Ising model on the square lattice, with J₁, J₄, J₅ and J₆

The infinite square lattice consists of the integer points (x, y), with metric R² = x² + y². Each site has a spin σ = ±1, and H = Σ J σᵢσⱼ, counting each pair once, with couplings labelled by symmetry class.

class | R² | example | pairs per site
1 | 1 | (0,0) to (1,0) | 2
4 | 5 | (0,0) to (2,1) | 4
5 | 8 | (0,0) to (2,2) | 2
6 | 9 | (0,0) to (3,0) | 2

Bound the ground-state energy per site, E₀, for (J₁, J₄, J₅, J₆) = (8, −6, −3, 9), (5, −2, 1, −2), (10, 5, 11, −2) and (−4, −1, 2, 2).

With spatial averages C = ⟨σᵢσⱼ⟩, the energy per site is E = 2J₁C₁ + 4J₄C₄ + 2J₅C₅ + 2J₆C₆. An inequality that holds in every state of a small cluster can be averaged over all the cluster's symmetry images. That makes it a linear constraint on these moments in any configuration, periodic or not. Below, a, b, c, … are the values on a cluster's sites, in order, and brackets give the classes of their pairs. Each step adds a constraint that the last optimum violates, and minimizes E again. The steps were picked from a wider search, with the final certificate known.

For (8, −6, −3, 9), E = 16C₁ − 24C₄ − 6C₅ + 18C₆. Term by term, E ≥ −64 at the moments (C₁, C₄, C₅, C₆) = (−1, 1, 1, −1).
On the triangle a (0,0), b (3,0), c (1,2) [ac in class 4; bc in 5; ab in 6], ⟨(a+b−c)²⟩ = 3 − 2C₄ − 2C₅ + 2C₆ ≥ 1, as the sum is odd, so L₁ = 1 − C₄ − C₅ + C₆ ≥ 0. It was −2 at the last optimum; now linear programming gives E ≥ −52 at (−1, 1, −1, −1).
On the 4-site cluster a (0,1), b (−2,0), c (1,0), d (0,0) [cd, da in 1; ab in 4; bc in 6], one of a = b, b ≠ c, c ≠ d, d ≠ a must fail. Their failure rates obey (1 − C₄)/2 + (1 + C₆)/2 + 2(1 + C₁)/2 ≥ 1, or L₂ = 2 + 2C₁ − C₄ + C₆ ≥ 0. It was −2; now E ≥ −36 at (0, 1, −1, −1).
On the parallelogram a (2,0), b (0,−1), c (1,1), d (−1,0) [ab, bc, cd in 4; da in 6], one of a = b, b = c, c = d, d ≠ a must fail. Their failure rates obey 3(1 − C₄)/2 + (1 + C₆)/2 ≥ 1, or L₃ = 2 − 3C₄ + C₆ ≥ 0. It was −2; now E ≥ −88/3 at (−1/3, 1/3, −1/3, −1).
The certificate is E + 88/3 = 6L₁ + 8L₂ + (10/3)L₃ + (2/3)(1 + C₆), in which no term is negative. From above, a search of periodic cells suggests σ = −1 only where 3x + y ≡ 0, 1, 2 mod 6 (6-site cell). Per cell 8 of 12, 8 of 24, 8 of 12 and 12 of 12 pairs are antiparallel, which matches the optimum, so E₀ = −88/3.
Relative to the ordering energy (a uniformly random configuration’s energy minus this one’s), 88/3, the gap went 118%, 77%, 23%, 0, and dropping one constraint reopens it to 27% (L₁), 36% (L₂) or 23% (L₃). For general couplings the multipliers are −2J₅ on L₁, J₁ on L₂, (2J₅ − J₁ − 4J₄)/3 on L₃ and (4J₄ + 4J₅ + 6J₆ − 2J₁)/3 on (1 + C₆). Varying J₄ alone, the proof holds for −13/2 ≤ J₄ ≤ −7/2. Above −7/2 the structure is beaten by σ = −1 only where x + y ≡ 0 mod 2 (2-site √2×√2 cell), with moments (−1, −1, 1, −1).

For (5, −2, 1, −2), E = 10C₁ − 8C₄ + 2C₅ − 4C₆. With L₁ to L₃, E ≥ −24 at (−1, 1, −1, 1).
On the sites of L₁, (b+c−a)² ≥ 1 gives L₄ = 1 − C₄ + C₅ − C₆ ≥ 0. It was −2; now E ≥ −20 at (−1, 1, 1, 1).
On (0,0), (1,0), (2,2) [ab in 1; bc in 4; ac in 5], (a+b−c)² ≥ 1 gives L₅ = 1 + C₁ − C₄ − C₅ ≥ 0. It was −2; now E ≥ −44/3 at (−1, 1/3, −1/3, 1/3).
On the parallelogram a (1,1), b (−1,0), c (0,0), d (0,1) [bc, cd, da in 1; ab in 4], one of a = b, b ≠ c, c ≠ d, d ≠ a must fail. Their failure rates obey (1 − C₄)/2 + 3(1 + C₁)/2 ≥ 1, or L₆ = 2 + 3C₁ − C₄ ≥ 0. It was −4/3; now E ≥ −56/5 at (−3/5, 1/5, 1/5, 1).
On the straight row a (2,0), b (−1,0), c (0,0), d (1,0) [bc, cd, da in 1; ab in 6], one of a = b, b ≠ c, c ≠ d, d ≠ a must fail. Their failure rates obey (1 − C₆)/2 + 3(1 + C₁)/2 ≥ 1, or L₇ = 2 + 3C₁ − C₆ ≥ 0. It was −4/5; now E ≥ −11 at (−1/2, 1/2, 0, 1/2).
On a (0,0), b (1,0), c (0,1), d (1,1), e (2,2) [ab, ac, bd, cd in 1; ad, bc, de in a further class 2, with R² = 2; be, ce in 4; ae in 5], ⟨(a+b+2c+2d−2e)²⟩ = 14 + 18C₁ − 12C₄ − 4C₅, so L₈ = 7 + 9C₁ − 6C₄ − 2C₅ ≥ 0. It was −1/2; now E ≥ −32/3 at (−11/21, 3/7, −1/7, 3/7).
On a (0,0), b (1,0), c (0,1), d (1,1), e (2,2), add these lines, whose means follow the arrows:
  3(bd + cd) + 2(ab + ac) → 10C₁
  −3(be + ce) → −6C₄
  −2ae → −2C₅
  2(ad + bc) − 4de → 0, in class 2
Over 2⁵ states the least sum is −6, so L₉ = 3 + 5C₁ − 3C₄ − C₅ ≥ 0. It was −16/21; now E ≥ −48/5 at (−3/5, 1/5, −3/5, 1/5).
On a (1,−1), b (0,0), c (1,0), d (2,0), e (3,0), f (0,1), g (1,2), add:
  2(cd + de) + ac + bc + bf → 7C₁
  −(ae + af + bg) → −3C₄
  eg → C₅
  −(ag + be) → −2C₆
  ce − cg → 0, in a further class 3, with R² = 4
Over 2⁷ states the least sum is −5, so L₁₀ = 5 + 7C₁ − 3C₄ + C₅ − 2C₆ ≥ 0. It was −4/5; now E ≥ −28/3 at (−1/3, 1/3, 1/3, 1).
The certificate is E + 28/3 = 3L₄ + (1/3)L₇ + (4/3)L₉ + (1/3)L₁₀. Take σ = +1 only where x − y ≡ 0 mod 3 (3-site cell). Per cell 4 of 6, 4 of 12, 2 of 6 and 0 of 6 pairs are antiparallel, which matches the optimum, so E₀ = −28/3.
Relative to the ordering energy, 28/3, the gap went 157%, 114%, 57%, 20%, 18%, 14%, 2.9%, 0, and dropping one constraint reopens it to 35% (L₄), 7.1% (L₉) or 2.9% (L₁₀). Dropping just L₇ costs nothing. The simpler choice of σ = +1 everywhere has moments (1, 1, 1, 1), so the certificate's nonzero terms are L₇ = 4, L₉ = 4 and L₁₀ = 8, and it lies (1/3)·4 + (4/3)·4 + (1/3)·8 = 28/3 above the lower bound.

For (10, 5, 11, −2), E = 20C₁ + 20C₄ + 22C₅ − 4C₆. With L₁ to L₁₀, E ≥ −58 at (−1, −1, −1, −1).
On the sites of L₅, (a+b+c)² ≥ 1 gives L₁₁ = 1 + C₁ + C₄ + C₅ ≥ 0. It was −2; now E ≥ −26 at (1, −1, −1, 1).
On the parallelogram a (2,0), b (−1,0), c (1,1), d (0,−1) [bc, cd, da in 4; ab in 6], one of a = b, b ≠ c, c ≠ d, d ≠ a must fail. Their failure rates obey (1 − C₆)/2 + 3(1 + C₄)/2 ≥ 1, or L₁₂ = 2 + 3C₄ − C₆ ≥ 0. It was −2; now E ≥ −74/3 at (−1/3, −1/3, −1/3, 1).
On a (−2,−2), b (0,−2), c (2,−2), d (0,−1), e (−2,0), f (−1,0), g (0,0), k (1,0), l (2,0), m (0,1), o (−2,2), p (0,2), r (2,2), add:
  7(bd + ef + kl + mp) + 2(dg + fg + gk + gm) → 36C₁
  2(ad + af + bf + bk + cd + ck + de + dl + em + fo + fp + kp + kr + lm + mo + mr) → 32C₄
  6(be + bl + ep + lp) + 4(ag + cg + go + gr) → 40C₅
  −5(bm + dp + ek + fl) → −20C₆
  2(ab + ae + bc + cl + eo + lr + op + pr) − 4(bg + eg + gl + gp) → 0, in class 3
  2(ac + ao + cr + or) − 4(bp + el) → 0, in a further class 9, with R² = 16
Over 2¹³ states the least sum is −48, so L₁₃ = 12 + 9C₁ + 8C₄ + 10C₅ − 5C₆ ≥ 0. It was −2; now E ≥ −24 at (1/2, −1/2, −1, 1/2).
The certificate is E + 24 = (5/3)L₄ + 17L₁₁ + (2/3)L₁₂ + (1/3)L₁₃. Take σ = −1 only where y ≡ 0, 1 mod 4 (4-site cell). Per cell 2 of 8, 12 of 16, 8 of 8 and 2 of 8 pairs are antiparallel, which matches the optimum, so E₀ = −24.
Relative to the ordering energy, 24, the gap went 142%, 8.3%, 2.8%, 0, and dropping one constraint reopens it to 50% (L₁₁), 1.7% (L₁₂) or 2.8% (L₁₃). Dropping just L₄ costs nothing. As C₄ = −1/2 + (1/12)L₄ + (3/4)L₁₁ + (1/3)L₁₂ − (1/12)L₁₃, any configuration within ε of E₀ has −1/2 − (1/4)ε ≤ C₄ ≤ −1/2 + (1/2)ε.

For (−4, −1, 2, 2), E = −8C₁ − 4C₄ + 4C₅ + 4C₆. With L₁ to L₁₃, E ≥ −52/3 at (1, 1/3, −1, −1).
On the sites of L₅, (a−b+c)² ≥ 1 gives L₁₄ = 1 − C₁ − C₄ + C₅ ≥ 0. It was −4/3; now E ≥ −12 at (1, 0, 0, −1).
On the straight row a (2,0), b (1,0), c (0,0), d (−1,0) [ab, bc, cd in 1; da in 6], one of a = b, b = c, c = d, d ≠ a must fail. Their failure rates obey 3(1 − C₁)/2 + (1 + C₆)/2 ≥ 1, or L₁₅ = 2 − 3C₁ + C₆ ≥ 0. It was −2; now E ≥ −28/3 at (1/3, 1/3, −1/3, −1).
On a (0,−1), b (2,−1), c (0,0), d (1,0), e (2,0), f (0,1), g (1,1), k (2,1), l (0,2), m (2,2), add:
  −2(cd + cf + de + ek + fg + gk) − 3(ac + be + fl + km) → −24C₁
  −2(ag + bg + dl + dm) − 4(ck + ef) → −16C₄
  3(ak + bf + cm + el) → 12C₅
  4(al + bm) → 8C₆
  cg + df + dk + eg − (ad + bd + gl + gm) → 0, in class 2
  2(ce + fk) − (af + bk + cl + em) → 0, in class 3
Over 2¹⁰ states the least sum is −20, so L₁₆ = 5 − 6C₁ − 4C₄ + 3C₅ + 2C₆ ≥ 0. It was −4/3; now E ≥ −60/7 at (1/3, −3/7, −19/21, −1).
On a cluster of 10 sites, optimized weights (not listed), checked on all 2¹⁰ states, give L₁₇ = 12 − 13C₁ − 8C₄ + 6C₅ + 7C₆ ≥ 0. It was −4/3; now E ≥ −8 at (1/2, −1/2, −1, −1/2).
On the centred square a (0,0), b (2,0), c (1,1), d (0,2), e (2,2) [ac, bc, cd, ce in 2; ab, ad, be, de in 3; ae, bd in 5], ⟨(a+b−c+d+e)²⟩ = 5 + 4C₅ − 8C₂ + 8C₃ ≥ 1, so 1 + C₅ − 2C₂ + 2C₃ ≥ 0. On a (0,−2), b (−2,0), c (0,0), d (1,0), e (0,1) [cd, ce in 1; de in 2; ac, bc in 3; ad, be in 4; ab in 5; ae, bd in 6], ⟨(a+b−c+d+e)²⟩ = 5 − 4C₁ + 4C₄ + 2C₅ + 4C₆ + 2C₂ − 4C₃ ≥ 1, so 2 − 2C₁ + 2C₄ + C₅ + 2C₆ + C₂ − 2C₃ ≥ 0. On a (0,0), b (1,0), c (2,0), d (0,1), e (2,1), f (0,2), g (2,2) [ab, ad, bc, ce, df, eg in 1; bd, be in 2; ac, af, cg, de, fg in 3; ae, bf, bg, cd, dg, ef in 4; ag, cf in 5], ⟨(a−b+c−d−e+f+g)²⟩ = 7 − 12C₁ − 12C₄ + 4C₅ + 4C₂ + 10C₃ ≥ 1, so 3 − 6C₁ − 6C₄ + 2C₅ + 2C₂ + 5C₃ ≥ 0. Adding these three with weights 9, 14 and 2 cancels C₂ and C₃ and leaves L₁₈ = 43 − 40C₁ + 16C₄ + 27C₅ + 28C₆ ≥ 0. It was −26; now E ≥ −22/3 at (1/2, 0, −1/3, −1/2).
The certificate is E + 22/3 = (5/13)L₁₆ + (14/39)L₁₇ + (1/39)L₁₈. Take σ = −1 only where 2x − y ≡ 0, 1, 2, 3, 4, 5 mod 12 (12-site cell). Per cell 6 of 24, 24 of 48, 16 of 24 and 18 of 24 pairs are antiparallel, which matches the optimum, so E₀ = −22/3.
Relative to the ordering energy, 22/3, the gap went 136%, 64%, 27%, 17%, 9.1%, 0, and dropping one constraint reopens it to 1.5% (L₁₆), 6.5% (L₁₇) or 9.1% (L₁₈). The simpler choice of σ = −1 only where y ≡ 0, 1, 2 mod 6 (6-site cell) has moments (2/3, 0, −1/3, 0), so the certificate's nonzero terms are L₁₇ = 4/3 and L₁₈ = 22/3, and it lies (14/39)·(4/3) + (1/39)·(22/3) = 2/3 above the lower bound.

The searches whose results were kept took 1 s.